Local energies of the Kitaev ladder in a field

Each cell n ∈ ℤ has two spins ½, with Pauli matrices (Xₙ, Yₙ, Zₙ) and (X′ₙ, Y′ₙ, Z′ₙ), and

H = Σₙ [−Z′ₙZₙ₊₁ − YₙY′ₙ₊₁ − 0.75 (XₙX′ₙ + Xₙ + X′ₙ)].

Bound the ground-state energy per cell, e, by Barta's inequality with Jastrow functions.

Bounds are rounded outwards (lower ones down, upper ones up), but a fraction's decimal after ≈ is rounded to the nearest. Gaps come from the printed bounds.

No pattern of turns by π about z, repeating every one or two cells, makes all off-diagonal elements negative. So replace each by minus its size, which gives an energy e′ ≤ e. The gaps below include e − e′. The ground state is then nonnegative, so for any ψ > 0, e′ is an average of the local energy Hψ/ψ per cell over configurations, and at least its minimum. A pattern lists the sites in the order 1, 1′, 2, … and repeats.

For ψ = 1 the local energy is −4.25 on ↑↑, −2.25 on ↑↓, −3.25 on ↑↑↑↓ and −43/12 on ↑↑↑↑↑↓, and a search of all patterns finds nothing lower than −4.25.

For ψ = Πₙ u^((1/2) Z′ₙZₙ₊₁), lowering Zₙ and lowering Z′ₙ₊₁ multiplies ψ by u^(−Z′ₙ₋₁ − Zₙ₊₂); lowering Zₙ and raising Z′ₙ₊₁, by u^(−Z′ₙ₋₁ + Zₙ₊₂); lowering Zₙ and lowering Z′ₙ, by u^(−Z′ₙ₋₁ − Zₙ₊₁); lowering Zₙ and raising Z′ₙ, by u^(−Z′ₙ₋₁ + Zₙ₊₁); lowering Zₙ, by u^(−Z′ₙ₋₁); lowering Z′ₙ, by u^(−Zₙ₊₁) (with the values before the move).

pattern | local energy | at u = 6/5
↑↑ | −1 − 1.75u⁻² − 1.5u⁻¹ | −3.4653
↑↓ | 1 − 1.5u − 1.75u² | −3.3200
↑↑↑↓ | −0.75 − 0.5(u⁻² + u²) − 0.75(u⁻¹ + u) | −3.3422
↑↑↑↑↑↓ | −1.5 − (7/12)u⁻² − u⁻¹ − 0.5u | −3.3384

Each piece of the local energy depends on at most six consecutive spins, so a configuration is a path through overlapping words, and the lowest is a cycle. The table shows a few, including the lowest from a search of them all, the pattern ↑↑, so e ≥ −499/144 ≈ −3.4653.

A matrix-product state of bond dimension 32 gives e ≤ −2.5696. Each row below optimizes one factor for every product of z components of its type and of even degree. Distances count places in the order above. The factors printed above were simplified, so a row of the same type can do better. A gap is the distance to −2.5696 as a fraction of |e| ≈ 2.5696.

products | factors | e ≥ | gap | some lowest patterns | time
pairs, distance ≤ 1 | 2 | −3.416 | 33% | ↑↑, ↓↑, ↑↓↓↑ | 0.01 s
pairs, distance ≤ 2 | 4 | −3.416 | 33% | ↑↑, ↓↑, ↑↑↓↓ | 0.01 s
pairs, distance ≤ 3 | 6 | −3.416 | 33% | ↑↑, ↓↑, ↑↑↓↓ | 0.01 s
pairs, distance ≤ 4 | 8 | −3.416 | 33% | ↑↑, ↓↑, ↑↑↓↓ | 0.06 s
pairs, distance ≤ 5 | 10 | −3.416 | 33% | ↑↑, ↓↑, ↑↑↓↓ | 0.2 s
degree ≤ 4, distance ≤ 3 | 8 | −3.389 | 32% | ↑↑, ↓↑, ↑↑↓↑ | 0.03 s
degree ≤ 4, distance ≤ 4 | 16 | −3.389 | 32% | ↑↑, ↓↑, ↑↑↓↑ | 0.1 s

So local energies and that state give −3.389 ≤ e ≤ −2.5696. The lower bound comes from the optimized factors of the row “degree ≤ 4, distance ≤ 3”, by a separate certificate that is not printed. For comparison, locally translation-invariant density matrices on seven spins give e ≥ −2.5783 (0.2 s), a gap of 0.0087, which is 94 times narrower than the 0.8194 of local energies. Altogether, with those density matrices, −2.5783 ≤ e ≤ −2.5696.